H₆⁵⁺ as a regular hexagon, lowest π state: a two-sided bound from Temple's inequality, with the next level bounded by Sturmians

An electron moves around these fixed nuclei, with positions (x, y, z) in bohr:
  1: charge 1 at (1.6, 0, 0)
  2: charge 1 at (0.8, 1.39, 0)
  3: charge 1 at (−0.8, 1.39, 0)
  4: charge 1 at (−1.6, 0, 0)
  5: charge 1 at (−0.8, −1.39, 0)
  6: charge 1 at (0.8, −1.39, 0)
E is the lowest level that is odd in z. In atomic units, without the constant repulsion between the nuclei, H = −∇²/2 + V, where V is the sum over the nuclei of −(charge)/(distance from the nucleus). The lowest such state is χ = z times a positive function, as it has no nodes beyond those that its symmetry forces. Since ∇²χ = 0, ∇²(χf) = χΔf, where Δf = ∇²f + 2∇χ·∇f/χ.
A variational calculation with many Gaussians gives E ≈ −1.9908 (computed). It guides the search, but the proof does not rely on it. The task is to bound E from both sides, without a basis set. Proved bounds are rounded outwards at each step, and the window comes from the printed bounds.

Let E₁ be the next level among states that are odd in z and even in x and y, as the lowest one is. On these states (H − E)(H − E₁) ≥ 0, as no level lies between. For a trial state with mean ⟨H⟩ < E₁ and variance σ² = ⟨H²⟩ − ⟨H⟩², that gives
  ⟨H⟩ − σ²/(E₁ − ⟨H⟩) ≤ E ≤ ⟨H⟩ (Temple's inequality).
E₁ may be replaced by a proved lower bound that is still above ⟨H⟩, but not by a variational estimate, which is too high. So first bound E₁ from below.

Let T = (k² − ∇²)/2. By the Birman–Schwinger principle, H has as many levels below −k²/2 as −kT⁻¹V has eigenvalues above k. For one nucleus of charge Z, that operator's eigenvalues are Z/n, and its eigenfunctions are the Sturmians of shell n, which are hydrogen-like orbitals that all have the exponent k. Keep the shells n ≤ N on each nucleus, and raise its other eigenvalues to Z/(N + 1). In the inner product ⟨f|T|g⟩, that gives
  −kT⁻¹V ≤ C + F,
where the number C is the sum of Z/(N + 1) over the nuclei, and F is the sum of Z(1/n − 1/(N + 1)) times the projection on each shell that is kept. F has finite rank, so its eigenvalues are those of a small matrix of the Sturmians' overlaps. These are polynomials times exponentials, such as (1 + kR) exp(−kR) for two 1s Sturmians a distance R apart. If C plus F's second largest eigenvalue on these states is at most k, then E₁ ≥ −k²/2. Here are the smallest such k, rounded up, as shells are added:
  N | size of the matrix | C | k | F's two largest eigenvalues | −k²/2, rounded down
  2 | 2 | 2.000 | 2.12 | 0.280, 0.117 | −2.25
  3 | 7 | 1.500 | 1.74 | 0.655, 0.236 | −1.52
At k = 1.74, the condition was verified in interval arithmetic, which proves E₁ ≥ −1.52.

Terms that are alike share a coefficient, and are written as sums:
  Σ is over all the nuclei
  Σ_K is over the pairs (1, 2), (1, 6), (2, 3), (3, 4), (4, 5) and (5, 6), 1.6 apart
  Σ_L is over the pairs (1, 4), (2, 5) and (3, 6), 3.2 apart
Inside a sum, a is the electron's distance from the first nucleus and b from the second. So |∇a| = 1 and Δa = 4/a, and c = ∇a·∇b is the cosine of the angle between the directions to the two nuclei. Also r² = x² + y² + z².

Now take ψ = χP, with P a combination of Slater-like functions, so that Hψ = χ(VP − ΔP/2). The variance is the mean square of Hψ/ψ − ⟨H⟩, the deviation of the local energy. The tables of regions show where that is large, but do not steer the search. Each round scans a fixed list of functions, with exponents and constants sized from the variational calculation, skipping any that are nearly combinations of those in use. Of the candidates that do not raise ⟨H⟩ too far, it keeps the one that gives the least σ². The others shown are sampled afterwards, favouring a low σ² or ⟨H⟩ but leaving out near-ties with the one kept. These rounds are only computed, and the last state is then treated rigorously.

Using the computed E, draw an exponent at random near 0.9√(−2E), and round it. Start with equal orbitals on all the nuclei, P = Σ(exp(−1.9a)).
Then ⟨H⟩ ≈ −1.760 and σ² ≈ 0.91. Temple's correction is about 0.91/0.24 ≈ 3.8.

Round 1. The variance comes from these regions:
  region | probability | share of σ² | mean deviation there
  within 0.5 of a nucleus | 3% | 59% | 3.7
  in between | 96% | 41% | −0.1
  over 3 from every nucleus | 1% | under 0.5% | −0.46
Some of the candidates have these Laplacians:
  f = Σ_L((a − b)² exp(−0.95a − 0.95b)), Δf = Σ_L((8(a − b)/a − 3.8(a − b)²/a − 8(a − b)/b − 3.8(a − b)²/b + 4(1 − c) + 1.805(1 + c)(a − b)²) exp(−0.95a − 0.95b)).
  f = exp(−1.9√(10 + r²)), Δf = (3.61r²/(10 + r²) + 1.9r²/((10 + r²)√(10 + r²)) − 9.5/√(10 + r²)) exp(−1.9√(10 + r²)).
  f = Σ_K((a − b)² exp(−0.95a − 0.95b)), Δf = Σ_K((8(a − b)/a − 3.8(a − b)²/a − 8(a − b)/b − 3.8(a − b)²/b + 4(1 − c) + 1.805(1 + c)(a − b)²) exp(−0.95a − 0.95b)).
  f = Σ_L((a + b) exp(−0.95a − 0.95b)), Δf = Σ_L((4/a − 3.8(a + b)/a + 4/b − 3.8(a + b)/b − 3.8(1 + c) + 1.805(1 + c)(a + b)) exp(−0.95a − 0.95b)).
  f = exp(−1.9√(3 + r²)), Δf = (3.61r²/(3 + r²) + 1.9r²/((3 + r²)√(3 + r²)) − 9.5/√(3 + r²)) exp(−1.9√(3 + r²)).
  f = Σ_L(ab exp(−1.5a − 1.5b)), Δf = Σ_L((4a/b + 4b/a − 9a − 9b + 2c + 4.5ab − 3ac − 3bc + 4.5abc) exp(−1.5a − 1.5b)).
With the coefficients that minimize σ² for each of the 55 candidates, the results include:
  function | its coefficient | ⟨H⟩ | σ²
  Σ_L((a − b)² exp(−0.95a − 0.95b)) | −0.99 | −1.8796 | 0.797
  exp(−1.9√(10 + r²)) | 660 | −1.9613 | 0.0407
  Σ_K((a − b)² exp(−0.95a − 0.95b)) | −0.68 | −1.9413 | 0.126
  Σ_L((a + b) exp(−0.95a − 0.95b)) | 8.9 | −1.9827 | 0.0119
  exp(−1.9√(3 + r²)) | 63 | −1.9763 | 0.0404
  Σ_L(ab exp(−1.5a − 1.5b)) | 31 | −1.9559 | 0.0524
Keep Σ_L((a + b) exp(−0.95a − 0.95b)). Rounded, P = Σ(exp(−1.9a)) + 9 Σ_L((a + b) exp(−0.95a − 0.95b)).
Then ⟨H⟩ ≈ −1.983 and σ² ≈ 0.012. Temple's correction is about 0.012/0.46 ≈ 0.026.

Round 2. The variance comes from these regions:
  region | probability | share of σ² | mean deviation there
  within 0.5 of a nucleus | 1% | 7% | 0.18
  in between | 95% | 86% | −0.01
  over 3 from every nucleus | 4% | 7% | 0.15
Some of the candidates have these Laplacians:
  f = Σ_L((a − b) exp(−1.9a) + (b − a) exp(−1.9b)), Δf = Σ_L((4/a − 7.6(a − b)/a − 4/b + 3.8(c − 1) + 3.61(a − b)) exp(−1.9a) + (−4/a + 4/b − 7.6(b − a)/b + 3.8(c − 1) + 3.61(b − a)) exp(−1.9b)).
  f = exp(−3√(3 + r²)), Δf = (9r²/(3 + r²) + 3r²/((3 + r²)√(3 + r²)) − 15/√(3 + r²)) exp(−3√(3 + r²)).
  f = Σ_K(exp(−0.95a − 0.95b)), Δf = Σ_K((−3.8/a − 3.8/b + 1.805(1 + c)) exp(−0.95a − 0.95b)).
With the coefficients that minimize σ² for each of the 54 candidates, the results include:
  function | its coefficient | ⟨H⟩ | σ²
  Σ_L((a − b) exp(−1.9a) + (b − a) exp(−1.9b)) | 0.24 | −1.98908 | 0.00336
  exp(−1.9√(10 + r²)) | −12000 | −1.99064 | 7.57×10⁻⁴
  exp(−3√(3 + r²)) | 120 | −1.98602 | 0.00914
  Σ_K(exp(−0.95a − 0.95b)) | −9.0 | −1.98750 | 0.00478
  Σ_K(exp(−1.9b)/(2 + a) + exp(−1.9a)/(2 + b)) | −2.4 | −1.98406 | 0.00954
Keep exp(−1.9√(10 + r²)). Rounded, P = Σ(exp(−1.9a)) + 160 Σ_L((a + b) exp(−0.95a − 0.95b)) − 12400 exp(−1.9√(10 + r²)).
Then ⟨H⟩ ≈ −1.9906 and σ² ≈ 7.6×10⁻⁴. Temple's correction is about 7.6×10⁻⁴/0.47 ≈ 0.0016.

Round 3. The variance comes from these regions:
  region | probability | share of σ² | mean deviation there
  within 0.5 of a nucleus | 1% | 4% | 0.03
  in between | 97% | 92% | within ±0.0005
  over 3 from every nucleus | 2% | 4% | −0.021
Some of the candidates have these Laplacians:
  f = Σ(a exp(−3a)), Δf = Σ((4/a − 18 + 9a) exp(−3a)).
  f = z² exp(−3√(3 + r²)), Δf = (6 + 9r²z²/(3 + r²) + 3r²z²/((3 + r²)√(3 + r²)) − 27z²/√(3 + r²)) exp(−3√(3 + r²)).
  f = Σ_L(exp(−1.5a − 1.5b)), Δf = Σ_L((−6/a − 6/b + 4.5 + 4.5c) exp(−1.5a − 1.5b)).
With the coefficients that minimize σ² for each of the 53 candidates, the results include:
  function | its coefficient | ⟨H⟩ | σ²
  Σ_K((a − b)² exp(−0.95a − 0.95b)) | −0.61 | −1.99077 | 4.48×10⁻⁴
  Σ(a exp(−3a)) | 3.0 | −1.99068 | 7.05×10⁻⁴
  Σ_L(exp(−1.9b)/(2 + a) + exp(−1.9a)/(2 + b)) | no gain (meaning under about 1%)
  z² exp(−3√(3 + r²)) | −280 | −1.99081 | 3.26×10⁻⁴
  Σ_L(exp(−1.5a − 1.5b)) | 44 | −1.99062 | 6.64×10⁻⁴
Keep z² exp(−3√(3 + r²)). Rounded, P = Σ(exp(−1.9a)) + 134 Σ_L((a + b) exp(−0.95a − 0.95b)) − 9700 exp(−1.9√(10 + r²)) − 300z² exp(−3√(3 + r²)).
Then ⟨H⟩ ≈ −1.99081 and σ² ≈ 3.3×10⁻⁴. Temple's correction is about 3.3×10⁻⁴/0.47 ≈ 7.0×10⁻⁴.
One more round finds a smaller σ², but it is below the search's preset floor on σ², so that state is not kept, and the search stops.

For the last state kept, integration with interval arithmetic on boxes, with separate bounds at the nuclei and far away, gives −1.990864 ≤ ⟨H⟩ ≤ −1.990753 and σ² ≤ 3.33×10⁻⁴. Temple's correction is at most 3.33×10⁻⁴/0.470 ≤ 7.09×10⁻⁴, which proves −1.991573 ≤ E ≤ −1.990753, a window of 8.2×10⁻⁴.